Bounds on the spin states of a tetrahedral d⁶ complex

The cluster has eight orbitals and 12 electrons, with model parameters in eV:
- ion A: orbitals xz, yz, xy, z² and x²−y² at ε = −13.2, with xz, yz and xy raised by 0.5; U = 4, J = 0.8
- ligand L: orbitals xz, yz and xy at ε = 0; no interaction
Each atom has Σ εᵢnᵢ + U Σ nᵢ↑nᵢ↓, plus Kanamori's (U − 5J/2)nᵢnⱼ − 2J Sᵢ·Sⱼ + J(c†ᵢ↑c†ᵢ↓cⱼ↓cⱼ↑ + h.c.) for each pair of its orbitals. The hopping −t Σσ (c†ᵢσ cⱼσ + h.c.) has t = 0.6 for A(xz)–L(xz), A(yz)–L(yz) and A(xy)–L(xy). Ligand orbitals are named after the d orbitals whose symmetry they share.

E(S) is this finite model's lowest energy with total spin S, measured from −48.1 eV, the rounded minimum without hopping. Which spin is lowest, and how much of the Hilbert space does a proof need?

Bounds are rounded outwards (lower ones down, upper ones up, after a tiny safety margin that can shift even round values). Unless stated otherwise, differences and percentages come from the printed numbers, and those marked ≤ are rounded up.

Write n(s) for an atom with n electrons and spin s. The atomic multiplets used below are
- A: 6(2) at −48.1; 6(1) at −45.146 and −42.254; 6(0) at −43.546, −42.727 and −40.654; 7(3/2) at −46.1 and −45.6; 7(1/2) at −43.7, −43.276 and −39.924; 8(1) at −42; 8(0) at −40.4
- L: 0 for any filling

Sort the states of spin S into classes by the multiplet on each atom. If a state's parts have lengths xₖ, then ⟨H⟩ ≥ Σ fₖxₖ² − 2Σ τₖₗxₖxₗ, where fₖ is class k's atomic energy and τₖₗ, for l < k, is the norm of the hopping between two classes. So this comparison matrix's lowest eigenvalue bounds E(S) from below. H also conserves the parity of the electron count in each of {A(xz), L(xz)}, {A(yz), L(yz)}, {A(xy), L(xy)}, A(z²) and A(x²−y²), so each parity sector can have its own matrix, and E(S) is at least the least of their bounds. Numerically a lowest state lies in (even, even, even, even, even) for S = 0, (odd, odd, even, even, even) for S = 1 and (odd, odd, odd, even, odd) for S = 2. There the matrix has 18 classes for S = 0, 17 classes for S = 1 and four classes for S = 2, of which the table lists the main ones.

class | A L | f | τ to earlier rows, S = 0 | τ to earlier rows, S = 1 | τ to earlier rows, S = 2 | x² at the bound, S = 2 | true weight
1 | 6(2) 6(0) | 0 | no such state | no such state | – | 0.867 | 0.867
2 | 7(3/2) 5(1/2) | 2 | no such state | – | no such state | – | –
3 | 7(3/2) 5(1/2) | 2.5 | no such state | no such state | 1.04 to 1 | 0.129 | 0.129
4 | 6(1) 6(0) | 2.954 | no such state | 0.624 to 2 | no such state | – | –
5 | 7(1/2) 5(1/2) | 4.4 | – | 0.698 to 4 | no such state | – | –
6 | 6(0) 6(0) | 4.554 | 0.936 to 5 | no such state | no such state | – | –
7 | 7(1/2) 5(1/2) | 4.824 | 0.654 to 6 | 0.654 to 4 | no such state | – | –
8 | 6(0) 6(0) | 5.373 | 0.926 to 7 | no such state | no such state | – | –
9 | 6(1) 6(0) | 5.846 | no such state | 0.301 to 2, 0.337 to 5, 0.243 to 7 | no such state | – | –
10 | 8(1) 4(0) | 6.1 | no such state | 0.980 to 2, 0.600 to 5, 0.419 to 7 | no such state | – | –
11 | 8(1) 4(1) | 6.1 | 0.900 to 5, 0.837 to 7 | 0.490 to 2, 0.735 to 5, 0.342 to 7 | no such state | – | –
12 | 6(0) 6(0) | 7.446 | 0.451 to 5, 0.243 to 7 | no such state | no such state | – | –
13 | 8(0) 4(0) | 7.7 | 0.995 to 5, 0.624 to 7 | no such state | no such state | – | –
14 | 7(1/2) 5(1/2) | 8.176 | 0.0231 to 6, 0.0439 to 8, 0.616 to 11, 0.770 to 12, 0.459 to 13 | 0.0231 to 4, 0.770 to 9, 0.308 to 10, 0.251 to 11 | no such state | – | –
the rest | … | … | … | … | … | 0.004 | 0.004

With their entries unrounded, the whole matrices' lowest eigenvalues are at least 2.7599, 1.2995 and −0.4011. Next, keep all states below a cut in f. Alone they give an upper bound. Keeping their coupling to the rest, whose own block is replaced by floors from its comparison matrix, gives a lower bound. For S = 2 the cuts keep 5, 26, 35, 65 and 70 of 70 states. The last row is a verified diagonalization, and the others took 1.0 s in all.

method | E(0) | E(1) | E(2)
classes by charge alone | ≥ 2.842 | ≥ 0.876 | ≥ −0.479
classes by multiplet | ≥ 2.759 | ≥ 1.283 | ≥ −0.402
classes by multiplet and parity | ≥ 2.759 | ≥ 1.299 | ≥ −0.402
cut at 1 eV | ≥ 2.759 | ≥ 1.299 | [−0.402, 0.001]
cut at 3 eV | ≥ 2.759 | [1.299, 1.692] | [−0.402, −0.375]
cut at 6 eV | [2.917, 3.390] | [1.341, 1.603] | [−0.402, −0.375]
cut at 10 eV | [3.030, 3.055] | [1.356, 1.366] | [−0.402, −0.400]
cut at 16 eV | [3.031, 3.032] | [1.356, 1.357] | [−0.402, −0.401]
all states | [3.0317, 3.0318] | [1.3564, 1.3565] | [−0.4011, −0.4010]

For S = 2 the multiplet bound in the sector shown is tight to 10⁻⁶ eV before rounding. Finer classes needn't help: for S = 0, splitting the charge classes by multiplet lowers the bound. The ground state is a quintet, and the triplet is 1757.4 to 1757.6 meV higher. Given its upper bound, the rows down to classes by charge alone already exclude the other spins shown.

With every hopping scaled, the bound by multiplet and parity and a numerical eigenvector give these brackets.

factor | E(0) | E(1) | E(2) | width/|E(2)|
0.25 | [4.170, 4.182] | [1.95478, 1.95515] | [−0.02686, −0.02685] | ≤0.04%
0.5 | [3.772, 3.837] | [1.8200, 1.8252] | [−0.10581, −0.10580] | ≤0.01%
1.5 | [1.596, 2.136] | [0.507, 0.690] | [−0.83988, −0.83987] | ≤0.01%
2 | [0.350, 1.181] | [−0.467, −0.104] | [−1.38059, −1.38058] | ≤0.01%